Squares of differential operators for a quartic dispersion

(a) On the line, with p = −i d/dx, let H = p⁴ + 3px²p − 4p² + (1/2)x⁴. Enclose E₀, the infimum of ⟨H⟩.
(b) As in (a), with H = p⁴ + 4px²p − 4p² + (1/2)x⁴.
(c) As in (a), with H = p⁴ + 6px²p − 4p² + (1/2)x⁴.

Bounds are rounded outwards (lower ones down, upper ones up). Gaps and percentages come from the rounded numbers as printed.

(a) H is real, so take ψ real. Products are reduced by parts: ∫fψψ′ = −½∫f′ψ², ∫fψ′ψ″ = −½∫f′ψ′² and ∫fψψ″ = ∫(½f″ψ² − fψ′²).

The squares
  ‖ψ″ − (7/10)x²ψ + (21/10)ψ‖² = ⟨p⁴ + (7/5)px²p − (21/5)p² + (49/100)x⁴ − (147/50)x² + 301/100⟩
  (1/100)‖x²ψ + 2ψ‖² = ⟨(1/100)x⁴ + (1/25)x² + 1/25⟩
  (8/5)‖xψ′‖² = ⟨(8/5)px²p⟩
  (1/5)‖ψ′ + (15/4)xψ‖² = ⟨(1/5)p² + (45/16)x² − 3/4⟩
  (7/80)‖xψ‖² = ⟨(7/80)x²⟩
add up to ⟨H + 23/10⟩, so E₀ ≥ −23/10 = −2.3.

Mixing xψ′ into the squares does better:
  ‖ψ″ + (5/8)x²ψ + 2xψ′ + (13/8)ψ‖² = ⟨p⁴ + (11/4)px²p − (21/4)p² + (25/64)x⁴ − (55/32)x² + 41/64⟩
  (7/64)‖x²ψ + (8/7)xψ′ − (1/7)ψ‖² = ⟨(1/7)px²p + (7/64)x⁴ − (13/32)x² + 9/448⟩
  (3/28)‖xψ′ + (1/6)ψ‖² = ⟨(3/28)px²p − 5/336⟩
  (5/4)‖ψ′ + (13/10)xψ‖² = ⟨(5/4)p² + (169/80)x² − 13/8⟩
  (1/80)‖xψ‖² = ⟨(1/80)x²⟩
These add up to ⟨H − 47/48⟩, so E₀ ≥ 47/48 > 0.979.

The state e^(−3x²/4) has ⟨p⁴⟩ = 27/16, ⟨px²p⟩ = 3/4, ⟨p²⟩ = 3/4 and ⟨x⁴⟩ = 1/3, so E₀ ≤ 27/16 + 9/4 − 3 + 1/6 = 53/48 < 1.105.

So 0.979 ≤ E₀ ≤ 1.105, a gap of 3.5% of the height above the least value of H's Weyl symbol (3.60). Numerically (uncertified) E₀ ≈ 1.0951. On the same scale the lower bounds −2.300 and 0.979 miss it by 94% and 3.2%, and the upper by 0.28%.

(b) The squares
  ‖ψ″ − (7/10)x²ψ + (21/10)ψ‖² = ⟨p⁴ + (7/5)px²p − (21/5)p² + (49/100)x⁴ − (147/50)x² + 301/100⟩
  (1/100)‖x²ψ + 2ψ‖² = ⟨(1/100)x⁴ + (1/25)x² + 1/25⟩
  (13/5)‖xψ′‖² = ⟨(13/5)px²p⟩
  (1/5)‖ψ′ + (15/4)xψ‖² = ⟨(1/5)p² + (45/16)x² − 3/4⟩
  (7/80)‖xψ‖² = ⟨(7/80)x²⟩
add up to ⟨H + 23/10⟩, so E₀ ≥ −23/10 = −2.3.

Mixing xψ′ into the squares does better:
  ‖ψ″ + (7/10)x²ψ + (23/10)xψ′ + (8/5)ψ‖² = ⟨p⁴ + (389/100)px²p − (11/2)p² + (49/100)x⁴ − (259/100)x² + 7/25⟩
  (1/100)‖x²ψ + (7/3)xψ′ − 2ψ‖² = ⟨(49/900)px²p + (1/100)x⁴ − (11/100)x² + 13/150⟩
  (1/18)‖xψ′ + (3/5)ψ‖² = ⟨(1/18)px²p − 1/75⟩
  (3/2)‖ψ′ + (4/3)xψ‖² = ⟨(3/2)p² + (8/3)x² − 2⟩
  (1/30)‖xψ‖² = ⟨(1/30)x²⟩
These add up to ⟨H − 247/150⟩, so E₀ ≥ 247/150 > 1.646.

The state e^(−3x²/4) has ⟨p⁴⟩ = 27/16, ⟨px²p⟩ = 3/4, ⟨p²⟩ = 3/4 and ⟨x⁴⟩ = 1/3, so E₀ ≤ 27/16 + 3 − 3 + 1/6 = 89/48 < 1.855.

So 1.646 ≤ E₀ ≤ 1.855, a gap of 5.5% of the height above the least value of H's Weyl symbol (3.80). Numerically (uncertified) E₀ ≈ 1.7952. On the same scale the lower bounds −2.300 and 1.646 miss it by 108% and 3.9%, and the upper by 1.6%.

(c) The squares
  ‖ψ″ − (7/10)x²ψ + (21/10)ψ‖² = ⟨p⁴ + (7/5)px²p − (21/5)p² + (49/100)x⁴ − (147/50)x² + 301/100⟩
  (1/100)‖x²ψ + 2ψ‖² = ⟨(1/100)x⁴ + (1/25)x² + 1/25⟩
  (23/5)‖xψ′‖² = ⟨(23/5)px²p⟩
  (1/5)‖ψ′ + (15/4)xψ‖² = ⟨(1/5)p² + (45/16)x² − 3/4⟩
  (7/80)‖xψ‖² = ⟨(7/80)x²⟩
add up to ⟨H + 23/10⟩, so E₀ ≥ −23/10 = −2.3.

Mixing xψ′ into the squares does better:
  ‖ψ″ + (7/10)x²ψ + (27/10)xψ′ + (17/10)ψ‖² = ⟨p⁴ + (589/100)px²p − (61/10)p² + (49/100)x⁴ − (329/100)x² − 3/10⟩
  (1/100)‖x²ψ + xψ′ + ψ‖² = ⟨(1/100)px²p + (1/100)x⁴ − (1/100)x²⟩
  (1/10)‖xψ′‖² = ⟨(1/10)px²p⟩
  (21/10)‖ψ′ + (26/21)xψ‖² = ⟨(21/10)p² + (338/105)x² − 13/5⟩
  (17/210)‖xψ‖² = ⟨(17/210)x²⟩
These add up to ⟨H − 29/10⟩, so E₀ ≥ 29/10 = 2.9.

The state e^(−3x²/4) has ⟨p⁴⟩ = 27/16, ⟨px²p⟩ = 3/4, ⟨p²⟩ = 3/4 and ⟨x⁴⟩ = 1/3, so E₀ ≤ 27/16 + 9/2 − 3 + 1/6 = 161/48 < 3.36.

So 2.90 ≤ E₀ ≤ 3.36, a gap of 11% of the height above the least value of H's Weyl symbol (4.11). Numerically (uncertified) E₀ ≈ 3.112. On the same scale the lower bounds −2.30 and 2.90 miss it by 132% and 5.2%, and the upper by 6.0%.